Bounds on the spin states of a tetrahedron of two-orbital ions with eight electrons

The cluster has eight orbitals and eight electrons, with model parameters in eV:
- ions A, B, C and D: orbitals a and b at ε = 0, with a raised by 0.3; U = 5, J = 0.8
Each atom has Σ εᵢnᵢ + U Σ nᵢ↑nᵢ↓, plus Kanamori's (U − 5J/2)nᵢnⱼ − 2J Sᵢ·Sⱼ + J(c†ᵢ↑c†ᵢ↓cⱼ↓cⱼ↑ + h.c.) for each pair of its orbitals. The hopping −t Σσ (c†ᵢσ cⱼσ + h.c.) has t = 0.8 for A(a)–B(a), B(a)–C(a), C(a)–D(a), A(a)–D(a), A(a)–C(a) and B(a)–D(a); t = 0.4 for A(b)–B(b), B(b)–C(b), C(b)–D(b), A(b)–D(b), A(b)–C(b) and B(b)–D(b).

E(S) is this finite model's lowest energy with total spin S, measured from 11.6 eV, the rounded minimum without hopping. Which spin is lowest, and how much of the Hilbert space does a proof need?

Bounds are rounded outwards (lower ones down, upper ones up, after a tiny safety margin that can shift even round values). Unless stated otherwise, differences and percentages come from the printed numbers.

Write n(s) for an atom with n electrons and spin s. The atomic multiplets used below are
- A, B, C and D: 1(1/2) at 0 and 0.3; 2(1) at 2.9; 2(0) at 4.446, 4.5 and 6.154; 3(1/2) at 11.3 and 11.6

Sort the states of spin S into classes by the multiplet on each atom, merging classes that differ by a symmetry of the bond pattern. If a state's parts have lengths xₖ, then ⟨H⟩ ≥ Σ fₖxₖ² − 2Σ τₖₗxₖxₗ, where fₖ is class k's atomic energy and τₖₗ, for l < k, is the norm of the hopping between two classes. So this comparison matrix's lowest eigenvalue bounds E(S) from below. H also conserves the parity of the electron count in each of {A(a), B(a), C(a), D(a)} and {A(b), B(b), C(b), D(b)}, so each parity sector can have its own matrix, and E(S) is at least the least of their bounds. Numerically a lowest state lies in (even, even) for S = 0 and 3. There the matrix has 60 classes for S = 0 and four classes for S = 3, of which the table lists the main ones. Hopping within a class lowers f by the amount shown.

class | A B C D | f | τ to earlier rows, S = 0 | τ to earlier rows, S = 3 | x² at the bound, S = 0 | true weight
1 | 2(1) 2(1) 2(1) 2(1) | 0 | – | – | 0.169 | 0.802
2 | 2(1) 2(1) 2(1) 2(0) | 1.6 | – | – | 0.125 | <10⁻⁵
3 | 2(1) 2(1) 2(0) 2(0) | 3.092 | – | no such state | 0.023 | 0.005
4 | 2(1) 2(1) 2(0) 2(0) | 3.2 | – | no such state | 0.040 | 0.007
5 | 2(1) 2(1) 2(0) 2(0) | 4.8 | – | no such state | 0.026 | 0.0007
6 | 3(1/2) 2(1) 2(1) 1(1/2) | 11.3 + 2.9 + 2.9 + 0.3 − 11.6 = 5.8 | 1.26 to 1, 0.980 to 2, 0.749 to 3, 0.400 to 4, 1.13 to 5, 0.980 within | 0.800 to 1, 0.800 to 2, 1.13 within | 0.082 | 0.042
7 | 3(1/2) 2(1) 2(1) 1(1/2) | 11.6 + 2.9 + 2.9 − 11.6 = 5.8 | 2.53 to 1, 1.96 to 2, 0.375 to 3, 0.800 to 4, 0.566 to 5, 1.96 within | 1.60 to 1, 1.60 to 2, 2.26 within | 0.193 | 0.131
8 | 3(1/2) 2(1) 2(0) 1(1/2) | 7.046 | 1.74 to 3, 0.852 to 5, 0.644 to 6, 0.322 to 7, 1.24 within | no such state | 0.025 | 0.0003
9 | 3(1/2) 2(1) 2(0) 1(1/2) | 11.3 + 2.9 + 4.5 + 0.3 − 11.6 = 7.4 | 0.980 to 2, 0.980 to 4, 0.748 to 6, 0.322 to 8, 0.693 within | no such state | 0.027 | 0.0002
10 | 3(1/2) 2(1) 2(0) 1(1/2) | 11.6 + 2.9 + 4.5 − 11.6 = 7.4 | 1.96 to 2, 1.96 to 4, 1.50 to 7, 0.161 to 8, 1.39 within | no such state | 0.073 | 0.002
11 | 3(1/2) 2(1) 2(0) 1(1/2) | 7.646 | 1.21 to 3, 1.23 to 5, 0.930 to 6, 0.465 to 7, 0.465 to 9, 0.232 to 10, 0.873 within | no such state | 0.026 | 0.001
12 | 3(1/2) 2(1) 2(0) 1(1/2) | 8.754 | 1.23 to 5, 0.930 to 6, 0.465 to 7, 0.495 to 8, 0.465 to 9, 0.232 to 10, 0.873 within | no such state | 0.018 | 0.0005
13 | 3(1/2) 3(1/2) 1(1/2) 1(1/2) | 11.6 + 11.3 + 0.3 − 11.6 = 11.6 | 1.39 to 6, 0.693 to 7, 0.684 to 8, 1.13 to 9, 0.566 to 10, 0.986 to 11, 0.986 to 12 | no such state | 0.027 | 0.002
14 | 3(1/2) 3(1/2) 1(1/2) 1(1/2) | 11.6 + 11.6 − 11.6 = 11.6 | 2.55 to 7, 1.79 to 10 | no such state | 0.017 | 0.002
the rest | … | … | … | … | 0.129 | 0.004

With their entries unrounded, the whole matrices' lowest eigenvalues are at least −3.589 and −0.940. Next, keep all states below a cut in f. Alone they give an upper bound. Keeping their coupling to the rest, whose own block is replaced by floors from its comparison matrix, gives a lower bound. For S = 0 the cuts keep 3, 11, 135, 717 and 1398 of 1764 states. The last row is a verified diagonalization, and the others took 67 s in all.

method | E(0) | E(1) | E(2) | E(3)
classes by charge alone | ≥ −2.793 | ≥ −2.497 | ≥ −2.015 | ≥ −1.104
classes by multiplet | ≥ −3.589 | ≥ −3.837 | ≥ −2.630 | ≥ −0.940
classes by multiplet and parity | ≥ −3.589 | ≥ −3.837 | ≥ −2.630 | ≥ −0.940
cut at 1 eV | [−3.589, 0.001] | [−3.837, 0.001] | [−2.630, 0.001] | [−0.940, 0.001]
cut at 3 eV | [−3.589, 0.001] | [−3.837, 0.001] | [−2.630, 0.001] | [−0.831, 0.001]
cut at 6 eV | [−2.431, −1.196] | [−2.669, −1.100] | [−1.236, −0.943] | [−0.631, −0.630]
cut at 10 eV | [−1.396, −1.243] | [−1.249, −1.148] | [−1.018, −0.987] | [−0.631, −0.630]
cut at 16 eV | [−1.314, −1.299] | [−1.202, −1.194] | [−1.012, −1.000] | [−0.631, −0.630]
all states | [−1.3112, −1.3111] | [−1.2009, −1.2008] | [−1.0115, −1.0114] | [−0.6309, −0.6308]

For S = 0 the multiplet bound in the sector shown misses the last row's upper end by 2.2779 eV, or 174% of |E(0)|, which measures the gain from hopping. Making the true state's couplings between classes all negative accounts for 4% of the unrounded slack; that part is interference around loops of classes. Finer classes needn't help: for S = 0, 1 and 2, splitting the charge classes by multiplet lowers the bound. The ground state is a singlet, as the same diagonalization puts the spins not shown at or above −0.01 eV, and the triplet is 110.2 to 110.4 meV higher. Given its upper bound, the rows down to the cut at 10 eV already exclude the other spins shown. Comparing the bounds by multiplet and parity with each other would wrongly favour S = 1.

With every hopping scaled, the bound by multiplet and parity and a numerical eigenvector give these brackets.

factor | E(0) | E(1) | E(2) | E(3) | width/|E(0)|
0.25 | [−0.098, −0.086] | [−0.089, −0.077] | [−0.0690, −0.0606] | [−0.0385, −0.0348] | 14%
0.5 | [−0.513, −0.341] | [−0.469, −0.308] | [−0.361, −0.245] | [−0.178, −0.143] | 50%
1.5 | [−8.568, −2.749] | [−9.140, −2.560] | [−6.371, −2.264] | [−2.303, −1.532] | 212%
2 | [−14.045, −4.482] | [−14.791, −4.241] | [−10.467, −3.929] | [−3.944, −2.748] | 213%